Weighted cluster bounds for the periodic Anderson model on the honeycomb lattice at n = 1

Spin-½ electrons move on an infinite two-dimensional lattice with sites A and B in each cell. Each site i also has a second orbital, labelled i′. Each cell's bonds, with the far end's cell offset in brackets, are A–B, B–A(1,0), B–A(0,1). Each site has three bonds.

  H = −Σ_bonds t T_ij + Σ_sites [U₂ d_i′ + ε′ n_i′ − v T_ii′],

with T_ij = Σ_σ (c†_iσ c_jσ + h.c.), n_i = n_i↑ + n_i↓ and d_i = n_i↑ n_i↓. Here t = 1, U₂ = 8, ε′ = −4 and v = 1. There is n = 1 electron per site, and e is the ground-state energy per site. How well do clusters of 2 to 4 sites, and stars, bound e from below?

Bounds are rounded outwards (lower ones down, upper ones up), and levels are rounded down unless marked “about”. Unless stated otherwise, gaps and percentages come from the printed numbers.

Single bonds. Sharing each site's terms equally among its bonds writes H as a sum of two-site operators h.
  3 per cell: h = −T_12 − (1/3)(T_11′ + T_22′) + (8/3)(d_1′ + d_2′) − (4/3)(n_1′ + n_2′). With N = 0 to 8 electrons the lowest levels are 0, −7/6 − (1/6)√5 ≥ −1.5394, −2.9865, −4.0413, −4.7717, −4.0413, −2.9865, −7/6 − (1/6)√5 ≥ −1.5394 and 0.
A bond holds N = 2 on average, and that level lies on the levels' lower convex hull, so e ≥ 3/2 × [−2.9865] ≥ −4.4798.

Stars. Give each site its own terms, with μ = −3.8, and half of each of its bonds. Its neighbours then enter through a single orbital 2, with hopping ½√(Σt²).
  Σt² = 3 × 1², so h = −√0.75 T_12 − T_11′ + 8 d_1′ − 0.2 n_1′ + 3.8 n_1, with lowest levels 0, −0.5392, −0.8138, −0.8001, 2.6080, 7.1589 and 15.2 for N = 0 to 6.
So e ≥ [2 × (−0.8138) − 3.8 × 2]/2 = −4.6138.

Upper bounds come from trial states. Uncorrelated sites, filled at random so as to minimize just the on-site terms, have energy about −4.2361. A Hartree–Fock state (local spins up to 0.45 per orbital, hardly any net spin) gives e ≤ −4.2871. Separate strips holding 13/15 of the bonds, in matrix-product states of bond dimension 50, give e ≤ −4.2781. A gap is the distance from a lower bound to −4.2871, relative to the energy −4.2361 + 4.2871 = 0.0510 gained over the uncorrelated sites.

Anderson's clusters. Averaging a ground state over the lattice's symmetries keeps its energy and gives equivalent terms equal means. All sites are equivalent. So if a cluster operator h has the same total coefficient, for each type of term, as one cell of H − μ Σ (n_i + n_i′), then 2e − 2μ = ⟨h⟩, which is at least the lowest level λ of h over all sectors of particle number and Sᶻ. Each bound has its own best μ, and a cluster's means refer to a mixture of the lowest states of h with the right density. The table gives the lower bound on e when each total is shared equally, and when the shares are optimized. Sites are named by position, so B10 is site B of cell (1,0).
row | sites | shape | bonds | largest sector | equal weights | optimized | gap | seconds
(a) | A00 B00 A01 | path | 2 | 400 | −4.4162 | −4.3841 | 190% | 0.4
(b) | A00 B00 A01 A10 | star | 3 | 4900 | −4.4125 | −4.3436 | 111% | 11
Optimized, (a) with 3 sites beats every equal-weight row.

Number the sites as listed, from 1. Row (a) has bonds 12 23. In its certificate, at μ = −3.36, h is the sum over rows of the coefficient times the average of the operators.
operators | equal share | mean at equal shares (uncertified) | optimized coefficient, rounded
T_ii′, total −2:
  T_11′, T_33′ | 2/3 | 0.61 | −0.93
  T_22′ | 1/3 | 0.81 | −1.07
d_i′, total 16:
  d_1′, d_3′ | 2/3 | 0.0009 | 4.76
  d_2′ | 1/3 | 0.002 | 11.24
n_i′, total −1.28:
  n_1′, n_3′ | 2/3 | 0.82 | −0.48
  n_2′ | 1/3 | 0.70 | −0.8
n_i, total 6.72:
  n_1, n_3 | 2/3 | 0.18 | 3.06
  n_2 | 1/3 | 0.30 | 3.66
The terms that leave no choice add −3(T_12 + T_23)/2.
With 0, 1, 2, … electrons the lowest levels are about 0.00, −1.18, −1.73, −2.048, −1.95, −1.31, −0.08, 1.64, 3.90, 6.28, 10.88, 16.26, 26.88. The proved minimum gives e ≥ [−2.0483 − 3.36 × 2]/2 ≥ −4.3842. A separate certificate, not shown, has less rounded coefficients, and its own minimum over all particle numbers gives −4.3841. Equal weights let ⟨T_22′⟩ exceed ⟨T_11′⟩ by 0.20, and the optimum brings both to about 0.66.

Reweighting (a) gains 0.0321, or 25% of its gap at equal weights. By the unrounded bounds of separate runs, reweighting only n_i′ with n_i gives 84% of that gain, only T_ii′ gives 51% and only d_i′ gives 1%. Reweighting all but n_i′ with n_i gives 52%, all but T_ii′ gives 86% and all but d_i′ gives 90%.

The gap 0.0970 of (a) splits among the terms of H by the difference of their uncertified means:
term | coefficient per site | mean in the bound | in the best trial state | part of the gap
T_ii′ | −1 | 0.6560 | 0.5219 | 0.134
T_ij | −1.5 | 0.3374 | 0.0899 | 0.371
d_i′ | 8 | 0.0011 | 0.0003 | −0.006
n_i′ | −4 | 0.8076 | 0.9081 | −0.402

Result: −4.3436 ≤ e ≤ −4.2871, a gap of 111%. The lower bound comes from row (b), by a separate certificate that is not shown.